The low levels of LiH₅⁷⁺ as an evenly spaced chain

Nuclei 1–6, of charges 1, 1, 1, 1, 1, 3, are fixed on the z axis at 0, 0.6, 1.2, 1.8, 2.4 and 3. An electron in ℝ³, at distances r₁, …, r₆ from them, has H = −½Δ − 1/r₁ − … − 1/r₅ − 3/r₆ in atomic units. Which levels lie below −2.88, and in what order?

Bounds are rounded outwards (lower ones down, upper ones up). Gaps come from the printed bounds, as does the estimate's percentage error, which is rounded down.

The point group is C∞v, and no two sites are equivalent. Sectors with axial angular momentum 0, 1, 2 are σ, π, δ; π is 2-fold. The second level of σ is called 2σ. One s orbital on each of the 6 sites spans 6×σ, and the 18 p orbitals span 6×σ and 6×π.

Charge 3 alone has shells at −9/2, −9/8 and −1/2, and the others add −3.81 at its site. First-order perturbation theory within each shell is uncertified, and its states needn't resemble the true ones. Matched to each sector's levels by rank, it puts 1σ near −8.175, 2σ near −4.656, 1π near −3.503, 3σ near −2.991, 4σ near −2.538, 2π near −2.145 and 5σ near −2.080.

By Birman–Schwinger, the levels below −(2.4)²/2 are as many as the eigenvalues above 2.4 of Σ ZᵢPᵢₙ/n, where Zᵢ is site i's charge and Pᵢₙ projects on its shell n of Sturmians (hydrogen orbitals with exponent 2.4) in the inner product of −½Δ + 2.88. Past shell N, replacing 1/n by 0 can only lower that count, and by 1/(N+1) only raise it. The larger count is finite once 8/(N+1) < 2.4, from N = 3 on. Interval arithmetic gives these numbers of levels in each sector, and of states in all:
N | σ | π | others | states | time
2 | ≥2 | ≥0 | ≥0 | ≥2 | 50 ms
3 | 3–7 | 1–3 | 0 | 5–13 | 40 ms
4 | 3–6 | 1–2 | 0 | 5–10 | 50 ms
6 | 5 | 2 | 0 | 9 | 60 ms
Once angular momentum 3 has no level, the centrifugal term empties all higher ones. So exactly 9 states, not counting spin, lie below −2.88.

Moving the exponent from 2.4 until a count changes encloses each level E.
level | N=4 (0.2 s) | N=8 (0.4 s) | N=18 (10 s) | functions | last gap/(−E)
1σ | [−9.30, −7.43] | [−8.62, −8.24] | [−8.500, −8.458] | 1026 | 0.5%
2σ | [−6.54, −5.70] | [−6.33, −6.20] | [−6.291, −6.278] | 1026 | 0.2%
3σ | [−5.27, −3.75] | [−4.90, −4.72] | [−4.843, −4.827] | 1026 | 0.3%
4σ | [−3.92, −2.86] | [−3.45, −3.30] | [−3.4081, −3.3999] | 1026 | 0.2%
5σ | [−3.71, −2.23] | [−3.34, −3.15] | [−3.271, −3.253] | 1026 | 0.6%
1π | [−4.27, −3.70] | [−4.124, −4.082] | [−4.1143, −4.1127] | 918 | 0.04%
2π | [−3.36, −2.49] | [−3.173, −3.116] | [−3.1601, −3.1579] | 918 | 0.07%
Of 10 pairs of levels in different sectors, these columns order 5, 9 and 10. N = 18 proves 1σ < 2σ < 3σ < 1π < 4σ < 5σ < 2π.

The first excitation, to 2σ, costs between 2.16 and 2.23. The first-order estimate wrongly puts 1π below 3σ and 2π below 5σ. The estimate −2.991 for 3σ is at least 38% too high.

With all lengths times 0.5, N = 18 gives 1σ in [−12.094, −12.083], 2σ in [−8.5613, −8.5522], 3σ in [−5.1302, −5.1251], 1π in [−5.52832, −5.52783], 4σ in [−4.258, −4.246], 5σ in [−3.5255, −3.5214] and 2π in [−3.57464, −3.57387]. So on the way 3σ crosses 1π and 5σ crosses 2π.